Barta's bound for the XXZ model on a sawtooth ring of 9 triangles

For 18 spins 1/2, H = Σ (−SᵢˣSⱼˣ − SᵢʸSⱼʸ + SᵢᶻSⱼᶻ) over 27 bonds: the path 1–2–…–18, 1–3, 1–17, 1–18, 3–5, 5–7, 7–9, 9–11, 11–13, 13–15, 15–17. Bound the lowest energy E with total Sᶻ = 0, and the step from E to the lowest energy with Sᶻ = 1.

Bounds are rounded outwards (lower ones down, upper ones up) unless marked “about”. Errors and the step's range come from the printed bounds.

Every exchange element is −1/2, though the graph has odd loops, so E ≥ min Hψ/ψ for any ψ > 0 on the 48,620 configurations with 9 spins down. If a counts antiparallel bonds, ψ = 1 has Hψ/ψ = 6.75 − a. As a is at most 18 and averages 27×2×9×9/(18×17) = 243/17, −11.25 ≤ E ≤ −7.544.

Take ψ = tᵃ with t = 1. Exchanging an antiparallel bond's spins adds −½t^(the change in a) to the diagonal energy. The worst configuration at each a:
a | configurations | down spins of the worst | Hψ/ψ
18 | 6278 | {1,2,4,5,6,8,9,11,15} | −2.25 − ½(5 + 12t⁻² + t⁻⁴) ≥ −11.250
16 | 14,112 | {1,2,4,5,6,8,9,10,13} | −1.25 − ½(t² + 4 + 9t⁻² + 2t⁻⁴) ≥ −9.250
14 | 14,616 | {1,2,4,5,6,8,9,10,12} | −0.25 − ½(2t² + 3 + 8t⁻² + t⁻⁴) ≥ −7.250
12 | 8988 | {1,2,3,4,6,7,8,10,11} | 0.75 − ½(t⁴ + 2t² + 2 + 6t⁻² + t⁻⁴) ≥ −5.250
10 | 3528 | {1…6,8,9,11} | 1.75 − ½(t⁴ + 2t² + 3 + 4t⁻²) ≥ −3.250
8 | 936 | {1…6,8,9,10} | 2.75 − ½(t⁴ + 3t² + 1 + 3t⁻²) ≥ −1.250
6 | 144 | {1…8,10} | 3.75 − ½(t⁴ + 3t² + 1 + t⁻²) ≥ 0.750
4 | 18 | {1…9} | 4.75 − ½(2t⁴ + 2t²) ≥ 2.750
So E ≥ −11.250. No other t does better.

For comparison, H is half the sum of the stars of 2 and 4 bonds around every site, with the minima −(2 + 2)/4 and −(4 + 2)/4, so E ≥ ½(−9×1 − 9×1.5) = −11.25.

The eigenvector certifies −9.61403 ≤ E ≤ −9.61402. Barta's and Rayleigh's bounds, each optimized, with parameters counted after symmetry and errors relative to that upper end:
  tᵃ (1 parameter): −11.250 (17%) and −9.384 (2.4%)
  a factor per bond (2 parameters, 0.1 s): −10.160 (5.7%) and −9.459 (1.6%)
  + pairs at distance 2 (5 parameters, 0.1 s): −9.946 (3.5%) and −9.580 (0.35%)
  + all pairs (11 parameters, 0.2 s): −9.780 (1.7%) and −9.6098 (0.044%)
Rayleigh's best t is about 1.476, and at its unrounded value Barta's bound is about −12.5.

With 8 spins down, such functions give [−9.675, −9.4688]. So by them alone the step lies between −9.675 + 9.6098 = −0.0652 and −9.4688 + 9.78 = 0.3112, which doesn't even show its sign. That sector's eigenvector certifies [−9.47333, −9.47332], and the two eigenvectors narrow the difference to [0.14069, 0.14071].